Lower bounds from smaller clusters, for charges (+2, +3, −1, −2, −2) of masses (10, 1, 1, 1, 1)

Five point charges move in continuous three-dimensional space, with H = Σ pᵢ²/2mᵢ + Σᵢ<ⱼ qᵢqⱼ/rᵢⱼ and ħ = 1. Particles 1 to 5 have charges +2, +3, −1, −2, −2 and masses 10, 1, 1, 1, 1. E is the bottom of the spectrum, at zero total momentum, with identical particles symmetric in space. Labels such as 13 name groups of particles. Bound E by splitting H.

Bounds are rounded outwards (lower ones down, upper ones up). Gaps, and percentages of them, come from the printed numbers.

If H is split into pieces, E is at least the sum of their ground energies. An attraction −g/r with kinetic energy νk²/2, where the momentum k is conjugate to the separation, has the ground energy −g²/(2ν). An isolated pair has ν = 1/mᵢ + 1/mⱼ:
attracting pairs | g | ν | energy alone
13 | 2 | 1.1 | −20/11
14, 15 | 4 | 1.1 | −80/11
23 | 3 | 2 | −2.25
24, 25 | 6 | 2 | −9

Drop the repulsions (12, 34, 35, 45) and divide each particle's kinetic energy equally among its attractions. Rounded down, the pairs get ν₁₃ = ν₁₄ = ν₁₅ = 8/15; ν₂₃ = ν₂₄ = ν₂₅ = 5/6, so E ≥ −½[4/(8/15) + 2 × 16/(8/15) + 9/(5/6) + 2 × 36/(5/6)] = −82.350. Better, particle 1 gives 0.5 to 14 and 0.5 to 15; 2 gives 0.5 to 24 and 0.5 to 25; 3 gives 0.4 to 13 and 0.6 to 23; 4 gives 0.57 to 14 and 0.43 to 24; 5 gives 0.57 to 15 and 0.43 to 25. Then ν₁₃ = 0.4; ν₁₄ = ν₁₅ = 0.62; ν₂₃ = 0.6; ν₂₄ = ν₂₅ = 0.93, and E ≥ −½[4/0.4 + 2 × 16/0.62 + 9/0.6 + 2 × 36/0.93] ≥ −77.017.

At zero total momentum p₁ can be eliminated, and any combination Σcₙpₙ with cⱼ − cᵢ = 1 (and c₁ = 0) is conjugate to the separation of i and j. A semidefinite program picks
k₁₃ = 0.132p₂ + p₃ + 0.073p₄ + 0.073p₅, ν₁₃ = 0.57
k₁₄ = 0.354p₂ + 0.163p₃ + p₄ + 0.167p₅, ν₁₄ = 0.764
k₁₅ = 0.354p₂ + 0.163p₃ + 0.167p₄ + p₅, ν₁₅ = 0.764
k₂₃ = −0.301p₂ + 0.699p₃ − 0.069p₄ − 0.069p₅, ν₂₃ = 0.953
k₂₄ = −0.545p₂ − 0.092p₃ + 0.455p₄ − 0.131p₅, ν₂₄ = 1.366
k₂₅ = −0.545p₂ − 0.092p₃ − 0.131p₄ + 0.455p₅, ν₂₅ = 1.366
To three decimals, Σνk² is 1.099p₂² + 1.099p₃² + 1.099p₄² + 1.099p₅² + 0.2p₂·p₃ + 0.199p₂·p₄ + 0.199p₂·p₅ + 0.201p₃·p₄ + 0.201p₃·p₅ + 0.2p₄·p₅, and twice the kinetic energy is 1.1p₂² + 1.1p₃² + 1.1p₄² + 1.1p₅² + 0.2p₂·p₃ + 0.2p₂·p₄ + 0.2p₂·p₅ + 0.2p₃·p₄ + 0.2p₃·p₅ + 0.2p₄·p₅. Unrounded, the latter minus the former is positive semidefinite. So E ≥ −½[4/0.57 + 2 × 16/0.764 + 9/0.953 + 2 × 36/1.366] ≥ −55.528.

A triple can also keep part of a repulsion. Each takes a positive part of the kinetic form, which fixes its three ν (rounded here, with their shares of the isolated values; the rest of each is spent in triples that lack that pair). Its energy is at least inf (hφ)/φ for its Hamiltonian h and any φ > 0 (Barta). Here log φ is a polynomial of 255 terms in compactified distances, and Bernstein expansions verify the infimum. With optimized shares:
134 (and likewise 135): potential −0.88/r₁₃ − 0.56/r₁₄ + 0.76/r₃₄, with ν₁₃ = 0.3049 (28%), ν₁₄ = 0.1319 (12%), ν₃₄ = 0.1760 (8.8%). Its pair 13 alone would have −1.270, and the triple is above −1.2820.
145: potential −1.12/r₁₄ − 1.12/r₁₅ + 1.24/r₄₅, with ν₁₄ = 0.2521 (23%), ν₁₅ = 0.2521 (23%), ν₄₅ = 0.1092 (5.5%). Its pair 14 alone would have −2.488, and the triple is above −2.5189.
234 (and likewise 235): potential −1.365/r₂₃ − 0.9/r₂₄ + 1.24/r₃₄, with ν₂₃ = 0.5774 (29%), ν₂₄ = 0.2786 (14%), ν₃₄ = 0.0959 (4.8%). Its pair 23 alone would have −1.613, and the triple is above −1.6251.
245: potential −2.34/r₂₄ − 2.34/r₂₅ + 2.76/r₄₅, with ν₂₄ = 0.6991 (35%), ν₂₅ = 0.6991 (35%), ν₄₅ = 0.0404 (2.0%). Its pair 24 alone would have −3.916, and the triple is above −3.9438.
123: potential −0.24/r₁₃ − 0.27/r₂₃ + 0.18/r₁₂, with ν₁₃ = 0.1474 (13%), ν₂₃ = 0.1648 (8.2%), ν₁₂ = 0.0005 (0.045%). Its pair 23 alone would have −0.2212, and the triple is above −0.3251.
124 (and likewise 125): potential −2.32/r₁₄ − 2.76/r₂₄ + 2.91/r₁₂, with ν₁₄ = 0.6417 (58%), ν₂₄ = 0.8477 (42%), ν₁₂ = 0.0355 (3.2%). Its pair 24 alone would have −4.493, and the triple is above −4.5252.
So E ≥ −2 × 1.2820 − 2.5189 − 2 × 1.6251 − 3.9438 − 0.3251 − 2 × 4.5252 ≥ −21.653.

From above, 300 correlated Gaussians give E ≤ −17.431, in ball arithmetic. Relative to that energy:
pieces | E ≥ | gap | seconds
pairs, equal shares | −82.350 | 372% | –
pairs, tuned shares | −77.017 | 342% | –
pairs, mixed momenta | −55.528 | 219% | 0.04
triples | −21.653 | 24% | 130
Thus −21.653 ≤ E ≤ −17.431, from the row for triples. Triples close 89% of the gap that pairs leave.

The rest is uncertified. The triples' own trial energies add up to −21.481, so up to about 4.1% of their gap comes from bounding them, and the rest from the splitting. With the repulsions dropped, the best triples would give about −53.5. In the Gaussian state the repulsion is 8.94 (12), 3.68 (34, 35) and 6.12 (45), or 49% of the pairs' gap of 38.097. Each triple's mean in that state exceeds its bound. The last column is the loss, relative to |E|, of the best splitting without that triple and its copies.
triple | mean | excess, over all copies | loss without it
134 (×2) | −0.9534 | 0.6572 | 5.4%
145 | −2.0333 | 0.4856 | 6.1%
234 (×2) | −1.1716 | 0.9070 | 13%
245 | −3.0045 | 0.9393 | 20%
123 | −0.1530 | 0.1721 | under 0.5%
124 (×2) | −3.9956 | 1.0592 | 72%

The relaxations' optimal ⟨1/r⟩, beside the Gaussian state's:
pairs | coupling | pairs' optimum | triples' optimum | Gaussians
12 | +6 | dropped | 1.3 | 1.49
13 | −2 | 3.51 | 1.8 | 1.05
14, 15 | −4 | 5.24 | 2.8 | 2.60
23 | −3 | 3.15 | 1.6 | 1.01
24, 25 | −6 | 4.39 | 2.3 | 2.31
34, 35 | +2 | dropped | 0.77 | 0.920
45 | +4 | dropped | 0.98 | 1.53